Two electrons on a ring with two barriers

Two electrons (ħ = m = 1) move in the continuum on a ring of circumference 10, with −5 ≤ x ≤ 5, in the potential v(x) = χ[−1.25, −0.75] + 2χ[0.75, 1.25], where χ is 1 on its interval and 0 elsewhere. They have the softened Coulomb repulsion w(r) = 2/√(r² + 0.25) along the chord r = (10/π)|sin(πΔx/10)|. E is the lowest singlet without flux. What does a flux Φ of half a quantum do?

Bounds, including those on w and one-electron levels, are rounded outwards (lower ones down, upper ones up). Tabulated gaps come from the printed numbers.

The lowest one-electron levels are:
Φ | orbital | free wavenumber | energy to first order in v | certified at least
0 | 1 | 0 | 0 + 0.150 | 0.056
0 | 2, 3 | ±(1/5)π | 0.197 + 0.150 ± 0.065 | 0.252, 0.409
0 | 4, 5 | ±(2/5)π | 0.790 + 0.150 ± 0.117 | 0.831, 1.002
½ | 1, 2 | ±(1/10)π | 0.049 + 0.150 ± 0.124 | 0.063, 0.212
Dropping w gives E ≥ 2 × 0.056 = 0.112, and w ≥ w(10/π) ≥ 0.620 raises that to 0.732.

A preliminary trial state gives E ≤ 1.03. Bazley's inequality w ≥ P[P(w + c)⁻¹P]⁻¹P − c holds for any projection P and shift c > 0. If P keeps the orbital products with energy under the cutoff 1.03 + c, all others stay at or above 1.03, and a finite matrix gives the bound. For the orbitals (1,1) alone, ⟨w⟩ ≈ 1.573 would become 1/0.5139 − 0.7 ≈ 1.246 at c = 0.7. The cutoff 1.73 keeps 13 singlets and gives 1.020. The best trial state's main configurations in the first eight orbitals have these uncertified weights.
orbitals | energy | in that matrix's lowest state | in the best trial state
(1,1) | 2 × 0.056 = 0.112 | 0.5229 | 0.5227
(2,2) | 2 × 0.252 = 0.504 | 0.2564 | 0.2566
(1,3) | 0.056 + 0.409 = 0.465 | 0.1975 | 0.1975
(3,3) | 2 × 0.409 = 0.818 | 0.0185 | 0.0185
(1,4) | 0.056 + 0.831 = 0.887 | 0.0024 | 0.0023
(1,2) | 0.056 + 0.252 = 0.308 | 0.0017 | 0.0017
all others | – | 0.0006 | 0.0007

Rayleigh–Ritz gives upper bounds, and gaps are relative to w's effect, 0.909.
c | cutoff | states | lower | upper | gap | time
0.7 | 1.73 | 13 | 1.02084 | 1.02108 | 0.026% | 20 ms
3 | 4.03 | 33 | 1.020897 | 1.020949 | 0.0057% | 20 ms
10 | 11.03 | 94 | 1.020904 | 1.020940 | 0.0040% | 30 ms
30 | 31.03 | 253 | 1.020904 | 1.020938 | 0.0037% | 70 ms
So 1.020904 ≤ E ≤ 1.020938. Even without w, the enclosures of the orbital energies would leave a gap of 1.1×10⁻⁵. The trial state has ⟨w⟩ ≈ 0.721 and largest natural occupations 1.370, 0.515, 0.114, under 0.001.

The same method encloses the other states.
state | bound without w | main orbitals and weight | lower | upper | minus E
lowest triplet at Φ = 0 | 0.308 | (1,2), 92% | 1.061475 | 1.061497 | [0.040537, 0.040593]
lowest singlet at Φ = ½ | 0.126 | (1,1), 44% | 1.057820 | 1.057842 | [0.036882, 0.036938]
lowest triplet at Φ = ½ | 0.275 | (1,2), 94% | 1.024513 | 1.024547 | [0.003575, 0.003643]
The flux raises the ground state by between 0.003575 and 0.003643. The ground state is a singlet at Φ = 0 and a triplet at Φ = ½.

Other repulsions give:
w | ground state at Φ = 0 | at Φ = ½ | shift
0.2/√(r² + 0.25) | singlet [0.25587, 0.25589] | singlet [0.27783, 0.27784] | [0.02194, 0.02197]
0.5/√(r² + 0.25) | singlet [0.42412, 0.42416] | singlet [0.45439, 0.45442] | [0.03023, 0.03030]
1/√(r² + 0.25) | singlet [0.64436, 0.64440] | triplet [0.66189, 0.66194] | [0.01749, 0.01758]
3/√(r² + 0.25) | singlet [1.37453, 1.37457] | triplet [1.37556, 1.37560] | [0.00099, 0.00107]